Three-index conditions on a few orbitals: sextet TcS at 2.6 Å, (11e, 9o)

The bond is stretched from 2.13 to 2.6 Å. H is the Coulomb Hamiltonian of 11 electrons in the 9 natural orbitals of a ⁶A₁ CASSCF/def2-SVP (core potential on Tc) solution, with 10 inner orbitals (6 a₁, 2 b₁, 2 b₂) kept full. This finite model is defined by its integrals in double precision, and its lower bounds say nothing about the continuum.

Orbitals (C2v labels; main atomic weights):
1 (b₁), 2 (b₂): S 3pπ
3 (a₁): σ; S 3p 55%, Tc 4d 22%
4 (b₁), 5 (b₂): Tc 4dπ
6 (a₁): σ on Tc; Tc 4d 61%, Tc 5s 36%
7 (a₁), 8 (a₂): Tc 4dδ
9 (a₁): σ*; S 3p 41%, Tc 5s 36%

The determinant Φ with occupations |222111110⟩ and unpaired spins up lies at −477.4423 hartree. E is H's lowest sextet eigenvalue, in millihartree (mEh) from there, and −E will be called the correlation energy. On which orbitals must T1 and T2′ be imposed to mend the DQG lower bound?

Energy bounds are rounded outwards (lower ones down, upper ones up). The gaps and percentages that follow come from the printed numbers.

⟨H⟩ is linear in the one- and two-electron density matrices (the moments), so its minimum under conditions that every state obeys is a lower bound, here certified in interval arithmetic. The minimizing moments are called the optimum. With annihilators a, occupations n = a†a and their total N, ⟨B†B⟩ ≥ 0 for any linear combination B of monomials aa (D), a†a† (Q) or a†a (G). For aaa (T1) or a†aa (T2), the three-electron terms cancel in ⟨B†B + BB†⟩ ≥ 0. T2′ is ⟨B†B + CC†⟩ ≥ 0, where C is of type a†aa and B adds single annihilators to it. With S_z = S = 5/2, the sum rules are ⟨X(N↑ − 8)⟩ = ⟨X(N↓ − 3)⟩ = ⟨XS₊⟩ = 0 for X = 1 or a†a.

Full CI (192 ⁶A₁ functions) gives a state Ψ with the leading weights |222111110⟩ 0.785, |221111111⟩ 0.109, |220111112⟩ 0.056, |121211111⟩ 0.017, |211121111⟩ 0.017, |120211112⟩ 0.0027 and occupations 1.974, 1.974, 1.728, 1.024, 1.024, 1.002, 1.000, 1.000, 0.272. Ψ proves E ≤ −70.962 and is numerically exact, so a lower bound's gap to that is its own slack. DQG gives E ≥ −73.47 in 1.4 s, a gap of 2.508 mEh, or 3.5% of the correlation energy.

Restricted to k orbitals, T1 and T2′ are matrices with one row for each operator, or C(2k,3) + 2k C(2k,2) + 2k rows. The DQG optimum, with (uncertified) occupations 1.958, 1.958, 1.724, 1.032, 1.032, 1.004, 1.002, 1.002, 0.287, violates them by over 10⁻⁵ on 6 of the 36 pairs, 44 of the 84 triples and 108 of the 126 quadruples of orbitals. An eigenvalue is the least value of a condition's mean square over B with coefficients of norm 1. Each line below adds the conditions on one of the most violated sets to DQG, or on all sets of a size at once, as separate matrices.
orbitals | rows | lowest eigenvalue | E ≥ | DQG gap closed
{4,7} | 32 | −0.00064 | −73.47 | 0%
{4,8} | 32 | −0.00064 | −73.47 | 0%
{1,4,7} | 116 | −0.00083 | −73.46 | 0.4%
{1,4,8} | 116 | −0.00083 | −73.47 | 0%
{2,5,7} | 116 | −0.00083 | −73.46 | 0.4%
{1,2,4,5} | 288 | −0.0016 | −73.40 | 2.8%
{1,4,7,9} | 288 | −0.0012 | −73.45 | 0.8%
{2,5,7,9} | 288 | −0.0012 | −73.45 | 0.8%
{1,3,4,7} | 288 | −0.0011 | −73.46 | 0.4%
all pairs | 1152 | – | −73.44 | 1.2%

Now grow the best of those quadruples, 1, 2 [S 3pπ] and 4, 5 [Tc 4dπ], by adding each time the orbital that exposes the lowest eigenvalue. The DQG optimum violates T2′ on the set. Take B₁ = a†₄↓a₅↑a₂↓, B₂ = a†₁↓a₅↑a₂↓ and B₃ = a†₁↓a₅↓a₅↑ (braces are anticommutators).
rounded mean of | Ψ | DQG
{B₁†, B₁} = n₂↓(1−n₄↓)n₅↑ + (1−n₂↓)n₄↓(1−n₅↑) = n₄↓ − n₂↓n₄↓ + n₂↓n₅↑ − n₄↓n₅↑ | 0.9436 | 0.9224
{B₂†, B₂} = (1−n₁↓)n₂↓n₅↑ + n₁↓(1−n₂↓)(1−n₅↑) | 0.0219 | 0.0322
{B₃†, B₃} = (1−n₁↓)n₅↑n₅↓ + n₁↓(1−n₅↑)(1−n₅↓) | 0.0036 | 0.0040
{B₁†, B₂} = −[n₂↓n₅↑ − (1−n₂↓)(1−n₅↑)]a†₁↓a₄↓ = (1 − n₂↓ − n₅↑)a†₁↓a₄↓ | −0.0079 | −0.0296
{B₁†, B₃} = [n₅↑ + (1−n₅↑)]a†₁↓a†₂↓a₅↓a₄↓ = a†₁↓a†₂↓a₅↓a₄↓ | 0.0400 | 0.0501
{B₂†, B₃} = −[(1−n₁↓)n₅↑ − n₁↓(1−n₅↑)]a†₂↓a₅↓ = (n₁↓ − n₅↑)a†₂↓a₅↓ | −0.0061 | −0.0106
For B = B₁ − 4B₂ − 15B₃, the last column gives ⟨B†B + BB†⟩ = 0.9224 + 16×0.0322 + 225×0.0040 + 8×0.0296 − 30×0.0501 − 120×0.0106 = −0.2006, against 0.2352 in Ψ. With 288 rows on {1,2,4,5} (2.2 s), E ≥ −73.40: 2.8% of the DQG gap is closed.

Adding orbital 3, 6, 7, 8 or 9 would expose an eigenvalue of −0.00033, −0.00009, −0.00084, −0.00084 or −0.00032, so 7 [Tc 4dδ] is next. The previous optimum violates T1 on the enlarged set. For B = a₇↓a₇↑a₄↓, {B†, B} = n₄↓n₇↑n₇↓ + (1−n₄↓)(1−n₇↑)(1−n₇↓) = 1 − n₄↓ − n₇↑ − n₇↓ + n₄↓n₇↑ + n₄↓n₇↓ + n₇↑n₇↓ has the rounded mean 0.0000 in Ψ, but −0.0007 in that optimum.
The previous optimum violates T2′ on the enlarged set. Take B₁ = a†₄↓a₇↑a₂↓, B₂ = a†₁↓a₇↑a₂↓, B₃ = a†₁↓a₇↑a₅↓ and B₄ = a†₁↓a₇↓a₅↑, with {B₁†, B₄} = 0.
rounded mean of | Ψ | optimum
{B₁†, B₁} = n₂↓(1−n₄↓)n₇↑ + (1−n₂↓)n₄↓(1−n₇↑) = n₄↓ − n₂↓n₄↓ + n₂↓n₇↑ − n₄↓n₇↑ | 0.94326 | 0.92381
{B₂†, B₂} = (1−n₁↓)n₂↓n₇↑ + n₁↓(1−n₂↓)(1−n₇↑) | 0.02176 | 0.03387
{B₃†, B₃} = (1−n₁↓)n₅↓n₇↑ + n₁↓(1−n₅↓)(1−n₇↑) | 0.00876 | 0.00952
{B₄†, B₄} = (1−n₁↓)n₅↑n₇↓ + n₁↓(1−n₅↑)(1−n₇↓) | 0.00520 | 0.00443
{B₁†, B₂} = −[n₂↓n₇↑ − (1−n₂↓)(1−n₇↑)]a†₁↓a₄↓ = (1 − n₂↓ − n₇↑)a†₁↓a₄↓ | −0.00800 | −0.02986
{B₁†, B₃} = −[n₇↑ + (1−n₇↑)]a†₁↓a†₂↓a₅↓a₄↓ = −a†₁↓a†₂↓a₅↓a₄↓ | −0.04000 | −0.04869
{B₂†, B₃} = [(1−n₁↓)n₇↑ − n₁↓(1−n₇↑)]a†₂↓a₅↓ = −(n₁↓ − n₇↑)a†₂↓a₅↓ | 0.00578 | 0.00980
{B₂†, B₄} = [(1−n₁↓) + n₁↓]a†₂↓a†₇↑a₇↓a₅↑ = a†₂↓a†₇↑a₇↓a₅↑ | −0.00037 | −0.00068
{B₃†, B₄} = [(1−n₁↓) + n₁↓]a†₅↓a†₇↑a₇↓a₅↑ = a†₅↓a†₇↑a₇↓a₅↑ | 0.00516 | 0.00479
For B = B₁ − 5B₂ + 17B₃ − 18B₄, the last column gives ⟨B†B + BB†⟩ = 0.92381 + 25×0.03387 + 289×0.00952 + 324×0.00443 + 10×0.02986 − 34×0.04869 − 170×0.00980 − 180×0.00068 − 612×0.00479 = −0.11958, against 0.21658 in Ψ. With 580 rows on {1,2,4,5,7} (2.3 s), E ≥ −73.37: 4.0% of the DQG gap is closed.

Adding orbital 3, 6, 8 or 9 would expose an eigenvalue of −0.00045, −0.00081, −0.0012 or −0.00073, so 8 [Tc 4dδ] is next. The previous optimum violates T1 on the enlarged set. For B = a₈↓a₈↑a₄↓, {B†, B} = n₄↓n₈↑n₈↓ + (1−n₄↓)(1−n₈↑)(1−n₈↓) = 1 − n₄↓ − n₈↑ − n₈↓ + n₄↓n₈↑ + n₄↓n₈↓ + n₈↑n₈↓ has the rounded mean 0.0000 in Ψ, but −0.0008 in that optimum.
The previous optimum violates T2′ on the enlarged set. Take B₁ = a†₂↓a₈↑a₇↓, B₂ = a†₂↓a₈↓a₇↑ and B₃ = a†₁↓a₈↓a₈↑.
rounded mean of | Ψ | optimum
{B₁†, B₁} = (1−n₂↓)n₇↓n₈↑ + n₂↓(1−n₇↓)(1−n₈↑) = n₂↓ − n₂↓n₇↓ − n₂↓n₈↑ + n₇↓n₈↑ | 0.00560 | 0.00627
{B₂†, B₂} = (1−n₂↓)n₇↑n₈↓ + n₂↓(1−n₇↑)(1−n₈↓) | 0.00560 | 0.00581
{B₃†, B₃} = (1−n₁↓)n₈↑n₈↓ + n₁↓(1−n₈↑)(1−n₈↓) | 0.00016 | −0.00003
{B₁†, B₂} = [(1−n₂↓) + n₂↓]a†₇↓a†₈↑a₈↓a₇↑ = a†₇↓a†₈↑a₈↓a₇↑ | 0.00543 | 0.00560
{B₁†, B₃} = [n₈↑ + (1−n₈↑)]a†₁↓a†₇↓a₈↓a₂↓ = a†₁↓a†₇↓a₈↓a₂↓ | −0.00015 | −0.00107
{B₂†, B₃} = −[n₈↓ + (1−n₈↓)]a†₁↓a†₇↑a₈↑a₂↓ = −a†₁↓a†₇↑a₈↑a₂↓ | 0.00000 | 0.00014
The last column's −0.00003 for B₃ is already impossible, and the cross terms make it worse. For B = B₁ − B₂ + B₃, ⟨B†B + BB†⟩ = 0.00627 + 0.00581 − 0.00003 − 2×0.00560 − 2×0.00107 − 2×0.00014 = −0.00157, against 0.00020 in Ψ. With 1,024 rows on {1,2,4,5,7,8} (3.3 s), E ≥ −73.29: 7.2% of the DQG gap is closed.

Adding orbital 3, 6 or 9 would expose an eigenvalue of −0.00063, −0.0010 or −0.00099, so 6 [σ on Tc] is next. The previous optimum violates T1 on the enlarged set. For B = a₇↓a₇↑a₆↓, {B†, B} = n₆↓n₇↑n₇↓ + (1−n₆↓)(1−n₇↑)(1−n₇↓) = 1 − n₆↓ − n₇↑ − n₇↓ + n₆↓n₇↑ + n₆↓n₇↓ + n₇↑n₇↓ has the mean 0.00001 in Ψ, but −0.00018 in that optimum. With 1,652 rows on {1,2,4,5,6,7,8} (5.9 s), E ≥ −73.22: 10% of the DQG gap is closed.

Adding orbital 3 or 9 would expose an eigenvalue of −0.00097 or −0.00093, so 3 [σ] is next. With 2,496 rows on {1,2,3,4,5,6,7,8} (12 s), E ≥ −73.11: 14% of the DQG gap is closed.

Orbital 9 [σ*] comes last. With 3,588 rows on {1,2,3,4,5,6,7,8,9} (24 s), E ≥ −71.187: 91% of the DQG gap is closed, and 0.225 mEh (0.32% of the correlation energy) is left.